Bound states of a waveguide dead end with one lead

· ← A · · · ·
· · B · C · ·
· D E F G H ·
I J · K L M ·
N · · · · O P
Q · · · · · ·

The lettered columns are 2, 1, 1, 2, 1, 1 and 2 wide, and the rows, from the top, 2, 1, 1, 1, 2 and 2 high. The arrow continues its row or column to infinity. With hard walls, bound the eigenvalues λₙ of −∇² below the continuum.

Bounds are rounded outwards (lower ones down, upper ones up).

The lead is 2 wide, so the continuum's edge is π²/4 = 2.467401. Cutting off the lead and separating these pieces, with Neumann conditions on all sides that aren't entirely wall, can only lower any level that lies below the edge:

piece | size | hard on | levels/π²
AB | 1×3 | right, top | too high: (1/2)² + (1/6)² = 5/18
CGL | 1×3 | bottom, top | 0 + (1/3)² = 1/9; too high: 0 + (2/3)² = 4/9
DJ | 1×2 | bottom, top | too high: 0 + (1/2)² = 1/4
E | 1×1 | bottom | too high: 0 + (1/2)² = 1/4
FK | 2×2 | bottom, top | too high: 0 + (1/2)² = 1/4
HM | 1×2 | right, top | too high: (1/2)² + (1/4)² = 5/16
I | 2×1 | left, top | too high: (1/4)² + (1/2)² = 5/16
NQ | 2×4 | left, right, bottom | too high: (1/2)² + (1/8)² = 17/64
O | 1×2 | left, bottom | too high: (1/2)² + (1/4)² = 5/16
P | 2×2 | right, bottom, top | too high: (1/4)² + (1/2)² = 5/16

With one value below 1/4, at most one level lies there. Hard walls around INQ give 29/100, too high to show binding.

Hersch's method gives each shared border its own number p, and adds p∫ψ² over that border to the energy on one side and −p∫ψ² on the other, which changes nothing in total. Each rectangle then separates into intervals with these Robin coefficients at their ends (∞ at walls, 0 at leads), and the lettered part's energy is at least the lowest rectangle's level. The table gives each interval's two coefficients and its ground state, with rounded constants and coordinates measured within the rectangle, and adds up the exact levels, each rounded down.

cell | x ends: ground state | y ends: ground state | level ≥
A | (0, ∞): cos(πx/2) | (−0.3, ∞): sin(0.526(2−y)) | 2.467 + 0.277 = 2.744
B | (∞, ∞): sin(πx) | (−2.6, 0.3): cosh(2.62(1−y) + 0.11) | 9.869 − 6.875 = 2.994
C | (∞, ∞): sin(πx) | (−2.7, ∞): sinh(2.67(1−y)) | 9.869 − 7.153 = 2.716
D | (∞, −1.4): sinh(1.14x) | (1, ∞): sin(2.03(1−y)) | −1.301 + 4.115 = 2.814
E | (1.4, −1.7): cosh(1.71x + 1.2) | (∞, 2.6): sin(2.40y) | −2.928 + 5.744 = 2.816
F | (1.7, −0.4): sinh(0.127x + 0.075) | (0.1, ∞): sin(1.63(1−y)) | −0.017 + 2.663 = 2.646
G | (0.4, 0.9): cos(1.06x − 0.36) | (0.1, 2.7): sin(1.23(1−y) + 0.43) | 1.129 + 1.502 = 2.631
H | (−0.9, ∞): sin(0.542(1−x)) | (0, ∞): cos(πy/2) | 0.294 + 2.467 = 2.761
I | (∞, −0.2): sin(0.632x) | (−0.1, ∞): sin(1.50(1−y)) | 0.399 + 2.263 = 2.662
J | (0.2, ∞): sin(1.69(1−x)) | (∞, −1): y | 2.851
K | (∞, −0.2): sin(0.632x) | (∞, −0.1): sin(1.50y) | 0.399 + 2.263 = 2.662
L | (0.2, 0.2): cos(0.622x − 0.31) | (∞, −0.1): sin(1.50y) | 0.387 + 2.263 = 2.650
M | (−0.2, ∞): sin(1.43(1−x)) | (0.7, 0): cos(0.751(1−y)) | 2.050 + 0.563 = 2.613
N | (∞, ∞): sin(πx/2) | (0.3, 0.1): cos(0.424y − 0.62) | 2.467 + 0.179 = 2.646
O | (∞, 0.3): sin(1.74x) | (∞, −0.7): sinh(0.570y) | 3.032 − 0.326 = 2.706
P | (−0.3, ∞): sin(0.526(2−x)) | (∞, ∞): sin(πy/2) | 0.277 + 2.467 = 2.744
Q | (∞, ∞): sin(πx/2) | (∞, −0.3): sin(0.526y) | 2.467 + 0.277 = 2.744

The lowest is 2.613, which clears the edge.

Cut each lead off. A hard wall at the cut raises the levels. A Robin wall with the coefficient κ = √(t − ε), where t is that lead's threshold, can only lower any level that lies below the energy ε. With ε at the edge, finite elements (Lehmann–Goerisch from below, Ritz from above) bracket the count:

lead kept, in widths | Robin levels ≥ | hard levels ≤ | count | time
0 | 2.832 | 2.833 | 0 | 0.3 s
1/2 | 2.832 | 2.833 | 0 | 0.3 s
3/2 | 2.611 | 2.833 | 0 | 0.3 s

So no level lies below the edge.